Bounds on the magnetization curve of the spin-1 Heisenberg antiferromagnet on the square-octagon lattice, J = (3/4, 1)

Spins 1 sit on the infinite square-octagon lattice (4.8²). Its 2D cell has four sites (A1 to A4), and A4(0,−1) is A4 shifted by (0,−1) cells. Each cell's six bonds form two symmetry classes:
class 1, J₁ = 3/4: A1–A2, A1–A3, A2–A4, A3–A4 (making squares)
class 2, J₂ = 1: A1–A4(0,−1), A2–A3(1,0) (making dimers)
H = Σ J Sᵢ·Sⱼ − h Σ Sᶻᵢ counts each bond once, with ħ = 1. Bound the ground-state energy per site e at every h ≥ 0, and the field h* at which all spins become polarized.

Decimal bounds and ranges are rounded outwards (lower ends down, upper ends up). Gaps come from the rounded bounds.

Let c₁, c₂ be the mean of ⟨S·S⟩ over each class, and m that of ⟨Sᶻ⟩. Then e = (3/4)c₁ + (1/2)c₂ − hm. A piece with total spin T has Tᶻ ≤ T, so any rising line under its levels, plotted against T, is an operator inequality in Tᶻ. Averaged over the piece's symmetry copies, it holds for these means in any state. S₁, S₂, … are a piece's spins as listed, and a sum of spins shares its letter with its quantum number.

The bond A1–A2 has levels −2, −1, 1 at T = 0, 1, 2, so c₁ ≥ max[−2, 2m − 2, 4m − 3].
The bond A1–A4(0,−1) likewise gives c₂ ≥ max[−2, 2m − 2, 4m − 3].
(a) On the square {A1, A4, A2, A3} (opposite corners first), K = S₁+S₂, L = S₃+S₄ and T = K+L give K·L = (1/2)T(T+1) − (1/2)L(L+1) − (1/2)K(K+1). Its lowest level for each T is −6, −5, −3, 0, 4 at T = 0, 1, 2, 3, 4, and Tᶻ averages to 4m. So
  4c₁ ≥ max[−6, 4m − 6, 8m − 7, 12m − 9, 16m − 12].
(b) On the three-arm star {A1, A2, A3, A4(0,−1)}, K = S₂+S₃+S₄ and T = S₁+K give S₁·K = (1/2)T(T+1) − (1/2)K(K+1) − 1. Its lowest level for each T is −2, −3, −4, −1, 3 at T = 0, 1, 2, 3, 4, and Tᶻ averages to 4m. So
  2c₁ + c₂ ≥ max[−4, 12m − 10, 16m − 13].

Minimizing e under these, with c₁ ≤ 1, c₂ ≤ 1 and |m| ≤ 1, gives a broken line:
h | optimal c₁, c₂ | optimal m | e ≥
0 to 1/4 | −1, −2 | 0 | −7/4
1/4 to 5/2 | −5/4, −3/2 | 1/4 | −27/16 − (1/4)h
5/2 to 17/4 | −3/4, −1 | 1/2 | −17/16 − (1/2)h
17/4 to 5 | 0, 0 | 3/4 | −(3/4)h
above 5 | 1, 1 | 1 | 5/4 − h
As e is concave in h, and its slope is at least −1, only the corners need proof, each by a positive combination of the inequalities:
  h = 0: e = (1/8)c₂ + (3/8)(2c₁ + c₂) ≥ −1/4 − 3/2 = −7/4
  h = 1/4: e = (1/8)(c₂ − 2m) + (3/8)(2c₁ + c₂) ≥ −1/4 − 3/2 = −7/4
  h = 5/2: e = (1/2)(c₂ − 2m) + (3/4)(c₁ − 2m) ≥ −1 − 21/16 = −37/16
  h = 17/4: e = (1/2)(c₂ − 4m) + (3/4)(c₁ − 3m) ≥ −3/2 − 27/16 = −51/16
  h = 5: e = (3/4)(c₁ − 4m) + (1/2)(c₂ − 4m) ≥ −9/4 − 3/2 = −15/4

Trial states give upper bounds. In the cone state the spins have azimuth 0° at A1, 180° at A2, 180° at A3, 0° at A4, advancing by 180° and 180° per cell along the axes, and one polar angle θ. So e ≤ −(5/4) sin²θ + (5/4) cos²θ − h cos θ, which is least at cos θ = (1/5)h, up to 1.
State 1 has all spins up: c₁ = 1, c₂ = 1 and m = 1, so e ≤ 5/4 − h.

The pieces are added one at a time below. Gaps are relative to 1.250, the size of the trial energy at h = 0. The last column is what the inequalities allow once e is at most the trial energy, before that is rounded.
h | e ≥ from bonds | with (a) | with (b) | e ≤ | gap | m over its saturated value
0 | −2.500 | −2.125 | −1.750 | −1.250 (cone) | 40% | ≤ 0.43
1 | −2.500 | −2.125 | −1.938 | −1.350 (cone) | 47% | ≤ 0.57
2 | −2.500 | −2.188 | −2.188 | −1.650 (cone) | 43% | ≤ 0.69
3 | −2.750 | −2.563 | −2.563 | −2.150 (cone) | 33% | 0.14 to 0.80
4 | −3.250 | −3.063 | −3.063 | −2.850 (cone) | 17% | 0.35 to 0.90

Above h = 5 the lower bound equals the polarized state's energy, so h* ≤ 5. The cone is lower than that state up to h = 5. So h* = 5 exactly.